Pairing of 20 active spin-½ fermions in an evenly spaced ladder of 6-fold levels: quasi-spin bounds

The model keeps four levels at ε = 0, 1, 2, 3 (in model units), with room for Ω = 3, 3, 3, 3 time-reversed pairs. All 20 spin-½ fermions are paired (seniority 0). With p_j pairs in level j, and S₊ = Σ S_j₊ creating a pair in any state,
H = 2 p₂ + 4 p₃ + 6 p₄ − G S₊S₋, G = 0.15.
Bound the lowest energy E in this sector.

Bounds are rounded outwards (lower ones down, upper ones up), and the terms that go into them to the safe side. Gaps come from the printed numbers, unless stated otherwise.

The levels are quasi-spins 3/2, 3/2, 3/2, 3/2, with S_j₊S_j₋ = p_j(Ω_j − p_j + 1). The Fermi sea p = (3, 3, 3, 1) gives E ≤ 24 − 0.15·(3·1 + 3·1 + 3·1 + 1·3) = 22.2. The total quasi-spin is ≤ 6, so its Casimir gives S₊S₋ ≤ 10·3 = 30 and E ≥ 24 − 0.15·30 = 19.5. The state φ that attains 30 fills each level to 5/6, and has energy (5/6)·36 − 4.5 ≤ 25.500.

Schur complement. The state φ draws 10 of 12 places without replacement, so its energy variance is (10·2/11)·[168/12 − (36/12)²] ≤ 9.091. Orthogonal to φ the quasi-spin is ≤ 5, so S₊S₋ ≤ 9·2 and H ≥ 24 − 0.15·18 = 21.3. The lower root of (25.5 − E)(21.3 − E) = 9.091 gives E ≥ 19.725.

Two-level pieces. Write H as a sum of three pieces, each with one step of the spectrum and a share of G, so that E is at least the sum of their minima. With q pairs above level k, a piece is tridiagonal in q, for two quasi-spins that Perron–Frobenius makes maximal.
k | piece | quasi-spins | q | lowest ≥
1 | 2 q − 0.0015 S₊S₋ | 3/2, 9/2 | 7 to 9 | 13.9639
2 | 2 q − 0.033 S₊S₋ | 3, 3 | 4 to 6 | 7.3725
3 | 2 q − 0.1155 S₊S₋ | 9/2, 3/2 | 1 to 3 | 0.2290
Piece 1 has diagonal (13.964, 15.97, 17.982) and off-diagonal −0.0015·(√48, 6). Shifted by −13.9639, its pivots are 0.000100, 0.926, 4.0 > 0.
Piece 2 has diagonal (7.406, 9.34, 11.406) and off-diagonal −0.033·(√60, √60). Shifted by −7.3725, its pivots are 0.0335, 0.0171, 0.20 > 0.
Piece 3 has diagonal (0.614, 1.69, 3.228) and off-diagonal −0.1155·(6, √48). Shifted by −0.2290, its pivots are 0.385, 0.214, 0.0012 > 0.
Summing all three, E ≥ 21.565.

Barta. No off-diagonal element of H is positive, so E is at least the least local energy Hψ/ψ of any ψ > 0. With the amplitude Π x_j^p_j on each placement of the 10 pairs, Hψ/ψ = Σ 2ε_j p_j − G[10 + (Σ p_j/x_j)(Σ (Ω_j − p_j) x_j)]. For x = 1, 0.7, 0.401, 0.101, the five lowest of the 10 fillings p and the highest are
(3, 3, 1, 3): 28 − 0.15·(10 + 39.4825·0.802) ≥ 21.750
(3, 3, 3, 1): 24 − 0.15·(10 + 24.6681·0.202) ≥ 21.752
(1, 3, 3, 3): 36 − 0.15·(10 + 42.47·2) ≥ 21.759
(3, 1, 3, 3): 32 − 0.15·(10 + 41.6129·1.4) ≥ 21.761
(2, 2, 3, 3): 34 − 0.15·(10 + 42.0415·1.7) ≥ 21.779
(2, 3, 3, 2): 30 − 0.15·(10 + 33.569·1.101) ≥ 22.956
So E ≥ 21.750.

Cauchy–Schwarz. Here the hole ordering S₊S₋ = S₋S₊ + 8 does better. With weights w = 0.0721, 0.1061, 0.2008, 0.621 of sum 1, S₋S₊ ≤ Σ S_j₋S_j₊/w_j, so H ≥ Σ f_j(p_j) − 1.2 with convex f_j:
f₁ = −(0.15/0.0721)(p + 1)(3 − p), increments −2.080, 2.080, 6.241
f₂ = 2 p − (0.15/0.1061)(p + 1)(3 − p), increments 0.586, 3.414, 6.241
f₃ = 4 p − (0.15/0.2008)(p + 1)(3 − p), increments 3.253, 4.747, 6.241
f₄ = 6 p − (0.15/0.621)(p + 1)(3 − p), increments 5.758, 6.242, 6.725
The 10 smallest increments end at 6.241 (next: 6.242) and give p = (3, 3, 3, 1), so E ≥ 0 + 6 + 12 + 5.0338 − 1.2 ≥ 21.8338.

The projected BCS state (S₁₊ + 0.68 S₂₊ + 0.37 S₃₊ + 0.077 S₄₊)¹⁰|0⟩/10! has a squared norm of about 5.37×10⁻⁶, the t¹⁰ coefficient of (1 + t)³ (1 + 0.4624 t)³ (1 + 0.1369 t)³ (1 + 0.005929 t)³. It has ⟨p⟩ ≈ 2.98, 2.97, 2.89, 1.16 and, from unrounded values, Σ 2ε_j⟨p_j⟩ ≤ 24.46026 and ⟨S₊S₋⟩ ≥ 17.41357, so E ≤ 24.46026 − 0.15·17.41357 ≤ 21.8483. Barta's least and greatest local energies Hψ/ψ for a converged ψ > 0 (10 components, 10 ms) give 21.8468 ≤ E ≤ 21.8469, with ⟨p⟩ ≈ 2.98, 2.97, 2.89, 1.16. That upper bound is a gain of 0.3531 on the sea, of which this projected state misses 0.40%.

The column G = 0.15 gives the gap from each lower bound above to 21.8469, as a share of that gain. The other two use their own gains, and retuned, unrounded bounds.
method | G = 0.0375 | G = 0.15 | G = 0.6 | time
Casimir | 3885% | 665% | 79% | <1 ms
Schur | 9037% | 601% | 21% | <1 ms
two-level pieces | 75% | 80% | 8.1% | 40 ms
Barta | 45% | 27% | 1.9% | 20 ms
Cauchy–Schwarz | 0.094% | 3.7% | 22% | 40 ms